10 repelling beads joined by 13 springs into a ladder with 5 rungs

Classical beads a to j move in three dimensions. Each of the springs ab, aj, bc, bi, cd, ch, de, dg, ef, fg, gh, hi, ij has the energy r²/2, and each of the 45 pairs of beads adds 1/r², r being their distance. Springs can cross. Enclose the lowest energy E₀.

Bounds are rounded outwards (lower ones down, upper ones up), the best c down, and energies in other dimensions up. Gaps come from the printed bounds.

For any w > 0, 1/r² ≥ m(w) − wr²/2 with m = √(2w), and equality at w = 2/r⁴. Giving each pair a weight w leaves Σ m(w) plus a quadratic form in the positions, with the matrix Ω = L − L(w), where L is the springs' graph Laplacian and L(w) that of the weights. So Ω ⪰ 0 proves E₀ ≥ Σ m(w).

Equal weights. The degrees are 2, 3, 3, 3, 2, 2, 3, 3, 3, 2, and det(λ − L) = λ(λ − 2)(λ² − 3λ + 1)(λ² − 5λ + 5)(λ² − 7λ + 11)(λ² − 9λ + 19). Its lowest nonzero root, 0.38197, must cover the eigenvalue 10w of L(w), so w = 0.03819 (rounded down) and E₀ ≥ 12.43.

Paths. There are 13, 14, 10, 6, 2 pairs at graph distances D = 1, 2, 3, 4, 5. Try w = c/D⁴. By Cauchy–Schwarz a pair's r² is at most D times the sum of r² along a shortest path, so it loads each spring there by c/D³, shared equally among such paths. The loads, divided by c, are
bc cd gh hi: 1 + 3/8 + 4/27 + 3/64 + 1/125 = 1.578
ab de fg ij: 1 + 2/8 + 2/27 + 2/64 + 1/125 = 1.3633
ch: 1 + 2/8 + 2/27 + 1/64 + (2/5)/125 = 1.3429
bi dg: 1 + 2/8 + (4/3)/27 + 1/64 + (2/5)/125 = 1.3182
aj ef: 1 + 1/8 + (2/3)/27 + (1/2)/64 + (2/5)/125 = 1.1607
Loads up to 1 keep Ω ⪰ 0, so c ≈ 0.6337. The unrounded c gives m ≈ 1.1258, 0.2814, 0.1251, 0.0704, 0.0450 and E₀ ≥ 20.33. Testing Ω directly allows c = 0.705, for 21.45.

Free weights. E is convex in the Gram matrix of the beads, so its minimum in 9 dimensions is easy to find, and its unrounded distances give the best w, here rounded down.
pairs | D | r | w | m
ab de fg ij | 1 | 1.326 | 0.646 | 1.1367
aj ef | 1 | 1.263 | 0.786 | 1.2538
bc cd gh hi | 1 | 1.393 | 0.53 | 1.0296
bi dg | 1 | 1.317 | 0.663 | 1.1515
ch | 1 | 1.321 | 0.657 | 1.1463
ac ce fh hj | 2 | 2.719 | 0.0365 | 0.2702
ai bj df eg | 2 | 1.850 | 0.17 | 0.5831
bd gi | 2 | 2.787 | 0.0331 | 0.2573
bh cg ci dh | 2 | 1.919 | 0.147 | 0.5422
ad be fi gj | 3 | 4.113 | 0.00699 | 0.1182
ah cf cj eh | 3 | 3.010 | 0.0243 | 0.2205
bg di | 3 | 3.083 | 0.0221 | 0.2102
ae fj | 4 | 5.438 | 0.00228 | 0.0675
ag bf dj ei | 4 | 4.310 | 0.00579 | 0.1076
af ej | 5 | 5.583 | 0.00205 | 0.0640
Ω has the diagonal 0.32, 0.776, 0.867, 0.776, 0.32, 0.32, 0.776, 0.867, 0.776, 0.32, and exact elimination finds only the positive pivots 0.320, 0.385, 0.383, 0.300, 0.008, 0.162, 0.180, 0.141, 0.01. So E₀ ≥ 23.187. Weights of 14 digits (<0.01 s) give 23.206464, and with the best of 150 descents in 3D,
23.206464 ≤ E₀ ≤ 23.206465.

Relative to the upper bound, the gap is 46% with equal weights, 12% with paths, 7.6% with the best c and under 0.0001% with free weights. The relaxed optimum spans 2 dimensions (numerically), with Σx² = 37.3, 4.20 along its principal axes. In a ground state the form ½ Σ Ω_ij x_i·x_j of the 14-digit weights can't exceed their gap, 1×10⁻⁶. Past its lowest 3, the eigenvalues of that Ω exceed 0.12, so the squared distances from a plane sum to at most 2×10⁻⁵. In 1D the best found is 38.854.